Random springs in a harmonic sodalite net: the zero-point energy

Atoms of mass 1 on the infinite sodalite net (the corners and edges of space-filling truncated octahedra) have one displacement x each. A site has 4 neighbours. A bond costs ½K(x_i − x_j)², with K = 1. Independently, with probability 1/2, each bond has its stiffness multiplied by 9.
Bound the quantum ground-state energy per atom, e, with ħ = 1.

Bounds and ranges, including those in percent, are rounded outwards (lower ends down, upper ends up). Gaps and other percentages come from the printed bounds.

Let ξ = 1 or 9 be the factor on a bond's stiffness, so that ξ_k = ⟨ξᵏ⟩ = 5, 41, 365, 3281, 29525. With D the force-constant matrix in mass-weighted coordinates, e = ½ tr √D per atom. This is 0.96050 to 0.96058 if every ξ = 1, and 2.88152 to 2.88172 if every ξ = 9. It is jointly concave in the ξ's and, as a trace norm, jointly convex in their square roots. By Jensen's inequality, the uniform crystal with ξ = 5 gives e ≤ 2.148, and that with ξ = 4 = ⟨√ξ⟩² gives e ≥ 1.921. The latter is also the energy of two pure domains, up to rounding.

At most μ₀ = 1 mode per atom can have ω > 0. The moments μ_k = tr Dᵏ per atom are sums over closed walks on the springs. Staying on one has the weight K(1/m_i + 1/m_j), and stepping to another at the same atom ±K/m. Using one bond j times brings a factor ξ_j:
μ₁ = 4ξ₁ = 20
μ₂ = 8ξ₂ + 12ξ₁² = 628
μ₃ = 16ξ₃ + 72ξ₁ξ₂ + 24ξ₁³ = 23600
μ₄ = 32ξ₄ + 192ξ₁ξ₃ + 108ξ₂² + 312ξ₁²ξ₂ + 28ξ₁⁴ = 974240
μ₅ = 64ξ₅ + 480ξ₁ξ₄ + 600ξ₂ξ₃ + 1080ξ₁²ξ₃ + 1200ξ₁ξ₂² + 760ξ₁³ξ₂ + 40ξ₁⁵ = 42704000

Now 2e sums ω over the modes, and μ_k sums ω²ᵏ. By Hölder's inequality, e ≤ ½√(μ₀μ₁) ≤ 2.2361 and e ≥ ½√(μ₁³/μ₂) ≥ 1.7845. Polynomials that are nonnegative for ω ≥ 0 and have no odd power beyond ω, summed over the modes, do better:
(ω − 3)²(ω − 6)²(ω² + 18ω + 99) = ω⁶ − 108ω⁴ + 6075ω² − 26244ω + 32076 ≥ 0, so 52488e ≤ 32076μ₀ + 6075μ₁ − 108μ₂ + μ₃, or e ≤ 2.0834.
ω(ω − 4)²(ω − 7)²(149ω³ + 3278ω² + 25589ω + 74536) = 149ω⁸ − 20154ω⁶ + 987029ω⁴ − 25852400ω² + 58436224ω ≥ 0, so 116872448e ≥ 25852400μ₁ − 987029μ₂ + 20154μ₃ − 149μ₄, or e ≥ 1.9479.

Such polynomials with n double roots need the moments up to μ_2n, and the best roots are Gauss nodes. The moments are exact, from an expansion in the fluctuations of ξ with the listed number of terms.
n | μ_2n/μ_(2n−1) | terms | e ≥ | e ≤ | gap/upper bound | seconds from n − 1 to n
2 | 41.3 | 113 | 1.953 | 2.082 | 6.2% | 0.003
3 | 45.7 | 873 | 2.007 | 2.058 | 2.5% | 0.005
4 | 48.4 | 6458 | 2.0280 | 2.0519 | 1.2% | 0.02
5 | 50.2 | 46774 | 2.0373 | 2.0497 | 0.60% | 0.2
6 | 51.5 | 335018 | 2.0417 | 2.0488 | 0.35% | 2
7 | 52.5 | 2383030 | 2.0440 | 2.0483 | 0.21% | 14
In all, 2.0440 ≤ e ≤ 2.0483.

The random mixture lies 6.3% to 6.7% above two pure domains. At other probabilities, with n = 6:
probability | μ₁ | μ₂ | e ≥ | e ≤ | excess over domains
0.1 | 7.2 | 110.88 | 1.1893 | 1.1994 | 3.1% to 4.1%
0.25 | 12 | 276 | 1.5271 | 1.5375 | 5.9% to 6.8%
0.75 | 28 | 1076 | 2.4902 | 2.4940 | 3.6% to 3.9%
0.9 | 32.8 | 1390.88 | 2.73019 | 2.73283 | 1.5% to 1.7%